The transverse-field Ising model on a polyhedron of 8 triangles and 5 quadrilaterals, at Γ = 3

With Pauli matrices on 11 sites, H = C − Γ Σ Xᵢ and C = Σ J ZᵢZⱼ over 22 bonds:
J = −1 on the path 1–2–…–11, 1–4, 1–9, 2–4, 2–8, 3–5, 4–9, 5–8, 5–10, 6–10, 7–10, 7–11, 9–11
Bound the lowest energy E₀.

Bounds are rounded outwards (lower ones down, upper ones up), and the values g(b) are rounded down before they are summed. Errors come from the printed bounds.

C is least, −22, in 2 configurations, such as all up. So −22 − 11×3 = −55 ≤ E₀ ≤ −33, the energy with every X = 1. Give each site half of its bonds' energy, of size at most ½Σ|J|. Xᵢ anticommutes with that, so E₀ ≥ −4×√(3² + 1.5²) − 3×√(3² + 2²) − 4×√(3² + 2.5²) ≥ −39.854.

No off-diagonal element is positive, so E₀ ≥ min Hψ/ψ over configurations, for any ψ > 0 (Barta). Take ψ = r^(C/2) with r = 0.8446. If flipping site i raises C by 2bᵢ, then Hψ/ψ = Σ g(bᵢ) with g(b) = −b/2 − 3×0.8446ᵇ, which is at least −3.79 at b = 5, −3.527 at 4, −3.308 at 3, −3.141 at 2, −3.034 at 1, −3 at 0, −3.052 at −1, −3.206 at −2, −3.48 at −3, −3.896 at −4, −4.481 at −5. The worst configuration at each value of C:
C | configurations | down spins of the worst | Hψ/ψ
−22 | 2 | {} | 4g(5) + 3g(4) + 4g(3) ≥ −38.973
−16 | 8 | {1} | 2g(5) + 2g(4) + 5g(3) + g(2) + g(−3) ≥ −37.795
−14 | 6 | {2} | 3g(5) + g(4) + 3g(3) + g(2) + 2g(1) + g(−4) ≥ −37.926
−12 | 20 | {4} | g(5) + 2g(4) + 4g(3) + g(2) + 2g(1) + g(−5) ≥ −37.766
−10 | 52 | {1,3} | g(5) + 2g(4) + 4g(3) + g(1) + g(0) + 2g(−3) ≥ −37.07
−8 | 68 | {1,8} | g(5) + 5g(3) + g(2) + g(1) + g(0) + g(−3) + g(−4) ≥ −36.881
−6 | 112 | {2,7} | 2g(5) + 2g(3) + 4g(1) + g(0) + 2g(−4) ≥ −37.124
−4 | 212 | {2,5} | g(5) + g(4) + 2g(3) + 3g(1) + g(0) + g(−1) + g(−4) + g(−5) ≥ −37.464
−2 | 306 | {5,9} | 2g(4) + 6g(1) + g(0) + 2g(−5) ≥ −37.22
0 | 352 | {1,3,4,8} | g(5) + 2g(3) + g(2) + 5g(−1) + 2g(−4) ≥ −36.599
2 | 366 | {4,6,8} | 2g(3) + 3g(1) + 2g(0) + g(−1) + g(−3) + g(−4) + g(−5) ≥ −36.627
4 | 300 | {2,5,7} | g(5) + 4g(1) + 2g(−1) + g(−2) + 2g(−4) + g(−5) ≥ −37.509
6 | 152 | {2,5,9} | g(4) + 3g(1) + 3g(−1) + g(−2) + g(−4) + 2g(−5) ≥ −37.849
8 | 52 | {1,2,3,5,6,7,9} | 3g(1) + g(0) + 2g(−1) + g(−2) + 2g(−3) + g(−4) + g(−5) ≥ −36.749
10 | 26 | {1,2,3,5,7,9} | 2g(1) + g(0) + 3g(−1) + 2g(−3) + 2g(−4) + g(−5) ≥ −37.457
12 | 12 | {1,2,5,7,9} | g(1) + 4g(−1) + g(−2) + 2g(−3) + 2g(−4) + g(−5) ≥ −37.681
14 | 2 | {2,5,7,9} | 6g(−1) + 3g(−4) + 2g(−5) ≥ −38.962
So Barta's bound is E₀ ≥ −38.973.

The eigenvector certifies −35.74422 ≤ E₀ ≤ −35.74421. It has mean X ≈ 0.85, and weight ≈ 0.090 on the 2 minima of C. Optimized Barta and Rayleigh bounds, with sizes counted after symmetry, and errors from that upper end relative to the 2.74421 that it gains below −33:
  log ψ ∝ C (1 parameter): −38.965 (117%) and −35.550 (7.1%)
  a weight per bond (7 parameters): −38.223 (90%) and −35.556 (6.9%)
  + ZᵢZⱼ at distance 2 (17 parameters, 0.1 s): −36.794 (38%) and −35.721 (0.85%)
  + all ZᵢZⱼ (20 parameters): −36.367 (23%) and −35.730 (0.52%)
  + any function of each bᵢ (31 parameters, 0.1 s): −35.985 (8.8%) and −35.7411 (0.11%)
Minimizing ⟨H⟩ subject only to ⟨O†O⟩ ≥ 0 needs no enumeration. It gives −36.120 (14%; 65 moments) with O spanned by 1 and single Paulis, −36.120 (14%; 160 moments) with bond ZZ too and −35.776 (1.2%; 1150 moments, 2 s) with all bond strings.

The two simple lower bounds at other fields, each retuned:
Γ | anticommutation ≥ | r | Barta ≥ | E₀ ≤
0.25 | −22.18 | 0.483 | −22.18 | −22.09
1 | −24.69 | 0.672 | −24.38 | −23.44
10 | −112.28 | 0.9502 | −111.77 | −110.58